Weighted Anderson clusters for the spin-(1, ½, ½, ½, ½, 1) Heisenberg para-phenylene chain

Each cell n ∈ ℤ has spins aₙ, bₙ, cₙ, dₙ, fₙ and gₙ of lengths 1, ½, ½, ½, ½ and 1 (ħ = 1), and

H = Σₙ [aₙ·bₙ + aₙ·cₙ + bₙ·dₙ + cₙ·fₙ + dₙ·gₙ + fₙ·gₙ + 0.5 gₙ·aₙ₊₁].

Bound the ground-state energy per cell, e, by sharing each coupling among its copies in a finite cluster, equally and then optimally.

Gaps and percentage ranges come from the printed, rounded bounds, and the ranges are rounded outwards (lower ends down, upper ends up).

If the translates of K add up to H, then e is at least K's lowest level. All bounds are verified and rounded outwards. On the consecutive sites a₁, b₁, c₁, d₁, f₁, g₁, a₂, b₂ (written a₁…b₂), equal shares give

K = (1/2) (a₁·b₁ + a₂·b₂ + g₁·a₂) + a₁·c₁ + b₁·d₁ + c₁·f₁ + d₁·g₁ + f₁·g₁.

The lowest sectors of K begin at −4.63502 for total spin ½ (43 multiplets), −4.086 for 3/2 (59), −3.186 for 5/2 (46) and −1.747 for 7/2 (23). So e ≥ −4.636.

The lowest multiplet has ⟨a₁·b₁⟩ = −0.76 and ⟨a₂·b₂⟩ = −0.96. To first order, moving part of a positive coupling to a copy with a higher mean raises the level. Optimizing and rounding gives

K = a₁·b₁ + a₁·c₁ + b₁·d₁ + c₁·f₁ + d₁·g₁ + f₁·g₁ + 0.5 g₁·a₂.

The lowest sectors of K begin at −4.5991 for total spin ½, −4.5991 for 3/2, −3.553 for 5/2 and −2.022 for 7/2. So e ≥ −4.600. These shares leave b₂ out altogether. This cluster's −4.596 in the table below uses the shares before rounding.

Matrix-product states of bond dimension χ give e ≤ −3.982 (χ = 2), −4.357 (χ = 4), −4.419 (χ = 8), −4.432 (χ = 16) and −4.433 (χ = 32 to 48). For 10 of the 22 clusters tried, picked by their results, the table has the lower bound with equal shares, that level's total spin, and the bound with optimized shares. A gap is the distance to −4.433 as a fraction of |e| ≈ 4.433.

cluster | spins | states | equal shares | total spin | gap | optimized | gap | time
a₁…a₂ | 7 | 432 | −4.600 | 1 | 3.8% | −4.600 | 3.8% | 0.02 s
b₁…c₂ | 8 | 576 | −4.686 | 1 | 5.7% | −4.686 | 5.7% | 0.02 s
c₁…d₂ | 8 | 576 | −4.830 | 0 | 9.0% | −4.830 | 9.0% | 0.02 s
d₁…f₂ | 8 | 576 | −4.686 | 1 | 5.7% | −4.686 | 5.7% | 0.02 s
a₁…b₂ | 8 | 864 | −4.636 | ½ | 4.6% | −4.596 | 3.7% | 0.05 s
f₁…g₂ | 8 | 864 | −4.636 | ½ | 4.6% | −4.596 | 3.7% | 0.05 s
g₁…a₃ | 8 | 1296 | −4.551 | 0 | 2.7% | −4.551 | 2.7% | 0.02 s
f₁…a₃ | 9 | 2592 | −4.625 | ½ | 4.3% | −4.532 | 2.2% | 0.08 s
d₁…a₃ | 10 | 5184 | −4.581 | 1 | 3.3% | −4.496 | 1.4% | 0.1 s
a₁…f₂ | 11 | 6912 | −4.588 | 1 | 3.5% | −4.491 | 1.3% | 0.1 s

So −4.491 ≤ e ≤ −4.433. The lower bound comes from the row a₁…f₂, whose shares are listed below. The cluster c₁…d₂, which cuts a₁·c₁, b₁·d₁ on the left and c₂·f₂, d₂·g₂ on the right, leaves an optimized gap of 0.397, which is 3.4 times the 0.118 of g₁…a₃, which cuts d₁·g₁, f₁·g₁ on the left and a₃·b₃, a₃·c₃ on the right. On f₁…a₃ optimizing gains 0.093. With the rest kept equal, reweighting fₙ·gₙ alone recovers 99.8% of the unrounded gain; gₙ·aₙ₊₁ alone, 11% (separate gains need not add up).

On a₁…f₂, the rounded shares below, listed from left to right, prove e ≥ −4.491. At the optimum, some state of the lowest level gives all copies of a term one mean. The means are uncertified.

term | copies' means at equal shares | new shares | common mean at the optimum | trial state
aₙ·bₙ | −0.94, −0.70 | 0.25, 0.75 | −0.841 | −0.863
aₙ·cₙ | −0.94, −0.70 | 0.25, 0.75 | −0.841 | −0.863
bₙ·dₙ | −0.21, −0.49 | 0.65, 0.35 | −0.315 | −0.277
cₙ·fₙ | −0.21, −0.49 | 0.65, 0.35 | −0.315 | −0.277
dₙ·gₙ | −0.87 | 1 | −0.841 | −0.863
fₙ·gₙ | −0.87 | 1 | −0.841 | −0.863
gₙ·aₙ₊₁ | −1.06 | 0.5 | −0.992 | −0.854

The classical energy is −3, so fluctuations deepen it by 47.7 to 49.7%. Linear spin-wave theory gives −4.2852, above [−4.491, −4.433].

With coupling J on gₙ·aₙ₊₁, the cluster a₁…b₂ has these rounded best shares. The upper bounds use χ ≤ 16.

J | equal-share bound | shares of aₙ·bₙ | e ≥ | e ≤
0.25 | −4.371 | 1, 0 | −4.330 | −4.272
0.75 | −4.963 | 0.75, 0.25 | −4.932 | −4.699
1 | −5.322 | 0.75, 0.25 | −5.298 | −5.025
1.5 | −6.098 | 0.65, 0.35 | −6.090 | −5.740